Testing a local energy checked on a grid for a well between two plateaus

(a) A particle on the line has H = −d²/dx² + V with V = −(1/4) tanh⁴x + 4 tanh³x + 8 tanh²x (ħ²/2m = 1). E₀ is its lowest energy. Put t = tanh x ∈ (−1, 1), so that t′ = 1 − t² and V = −t⁴/4 + 4t³ + 8t², which tends to 15/4 on the left and 47/4 on the right. Let C be the least value of Hξ/ξ at t = −1/2, 0 and 1/2, where ξ > 0 has −ξ′/ξ = 3t³ + 2t. Prove or refute the claim E₀ ≥ C.
(b) A particle on the line has H = −d²/dx² + V with V = −(1/2) tanh⁴x + 4 tanh³x + 8 tanh²x (ħ²/2m = 1). Put t = tanh x ∈ (−1, 1), so that t′ = 1 − t² and V = −t⁴/2 + 4t³ + 8t², which tends to 7/2 on the left and 23/2 on the right. The rest is as in (a).

Bounds are rounded outwards (lower ones down, upper ones up). Gaps and percentages come from the rounded numbers as printed.

(a) The local energy is −t⁴/4 + 4t³ + 8t² + (−9t⁴ + 7t² + 2) − (9t⁶ + 12t⁴ + 4t²) = −9t⁶ − 85t⁴/4 + 4t³ + 11t² + 2, with the values
  t = −1/2: −9/64 − 85/64 − 1/2 + 11/4 + 2 = 89/32
  t = 0: 2
  t = 1/2: −9/64 − 85/64 + 1/2 + 11/4 + 2 = 121/32
so C = 2. But as t → −1 it tends to −9 − 85/4 − 4 + 11 + 2 = −85/4, which is lower, so Barta's inequality with ξ does not give C.

For real W(x), integrating ‖ψ′ + Wψ‖² by parts gives H = A†A + U, with A = d/dx + W and U = V + W′ − W². As A†A ≥ 0, E₀ ≥ inf U, and a number lies under U if the difference can be written with no negative term. With W = kt² + bt + a, U = −(k² + 1/4)t⁴ + (−2bk − 2k + 4)t³ + (−2ak − b² − b + 8)t² + (2k − 2ab)t + b − a², and inf U is largest near a = 0.268, b = 2.19 and k = 0.644. For W = 2t²/3 + 13t/6 + 1/4,
  W′ = −4t³/3 − 13t²/6 + 4t/3 + 13/6 and W² = 4t⁴/9 + 26t³/9 + 181t²/36 + 13t/12 + 1/16
  U = −25t⁴/36 − 2t³/9 + 29t²/36 + t/4 + 101/48
  U − 41/20 = (t + 1/6)²[(t + 1)(19/27 − 25t/36) + 17/144] + (2437/77760 − 47t/1944) ≥ 0
so E₀ ≥ 41/20 = 2.05. That exceeds C, so the claim is true here.

Upper bound. The mean energy of any trial state is at least E₀. Take ψ = φ = e^(−x/3) sech²x, so that ψ′/φ = −2t − 1/3. Averaging over the normalized φ², (n + 4)⟨tⁿ⁺¹⟩ = n⟨tⁿ⁻¹⟩ − (2/3)⟨tⁿ⟩, so ⟨t⟩ = −1/6, ⟨t²⟩ = 2/9, ⟨t³⟩ = −13/162 and ⟨t⁴⟩ = 25/243. Then
  kinetic = ⟨4t² + 4t/3 + 1/9⟩ = 8/9 − 2/9 + 1/9 = 7/9
  potential = ⟨−t⁴/4 + 4t³ + 8t²⟩ = −25/972 − 26/81 + 16/9 = 1391/972
and E₀ ≤ 7/9 + 1391/972 = 2147/972 < 2.209.

So 2.050 ≤ E₀ ≤ 2.209, a gap of 10% of the binding energy (1.56 below the continuum at 15/4). Numerically (uncertified) E₀ ≈ 2.1859. On the same scale the lower bound misses it by 8.7%, and the upper by 1.5%. C = 2 lies below the numerical E₀ by 12% of that scale.

(b) The local energy is −t⁴/2 + 4t³ + 8t² + (−9t⁴ + 7t² + 2) − (9t⁶ + 12t⁴ + 4t²) = −9t⁶ − 43t⁴/2 + 4t³ + 11t² + 2, with the values
  t = −1/2: −9/64 − 43/32 − 1/2 + 11/4 + 2 = 177/64
  t = 0: 2
  t = 1/2: −9/64 − 43/32 + 1/2 + 11/4 + 2 = 241/64
so C = 2. But as t → −1 it tends to −9 − 43/2 − 4 + 11 + 2 = −43/2, which is lower, so Barta's inequality with ξ does not give C.

With W = kt² + bt + a, U = −(k² + 1/2)t⁴ + (−2bk − 2k + 4)t³ + (−2ak − b² − b + 8)t² + (2k − 2ab)t + b − a², and inf U is largest near a = 0.272, b = 2.14 and k = 0.664. For W = 2t²/3 + 32t/15 + 4/15,
  W′ = −4t³/3 − 32t²/15 + 4t/3 + 32/15 and W² = 4t⁴/9 + 128t³/45 + 368t²/75 + 256t/225 + 16/225
  U = −17t⁴/18 − 8t³/45 + 24t²/25 + 44t/225 + 464/225
  U − 41/20 = (t + 1/10)²[(t + 1)(43/45 − 17t/18) + 7/600] + (t/500 + 51/20000) ≥ 0
so E₀ ≥ 41/20 = 2.05. That exceeds C, so the claim is true here.

Upper bound. Take ψ = φ = e^(−x/2) sech²x, so that ψ′/φ = −2t − 1/2. Averaging over the normalized φ², (n + 4)⟨tⁿ⁺¹⟩ = n⟨tⁿ⁻¹⟩ − ⟨tⁿ⟩, so ⟨t⟩ = −1/4, ⟨t²⟩ = 1/4, ⟨t³⟩ = −1/8 and ⟨t⁴⟩ = 1/8. Then
  kinetic = ⟨4t² + 2t + 1/4⟩ = 1 − 1/2 + 1/4 = 3/4
  potential = ⟨−t⁴/2 + 4t³ + 8t²⟩ = −1/16 − 1/2 + 2 = 23/16
and E₀ ≤ 3/4 + 23/16 = 35/16 < 2.188.

So 2.050 ≤ E₀ ≤ 2.188, a gap of 10% of the binding energy (1.34 below the continuum at 7/2). Numerically (uncertified) E₀ ≈ 2.1572. On the same scale the lower bound misses it by 8.0%, and the upper by 2.3%. C = 2 lies below the numerical E₀ by 12% of that scale.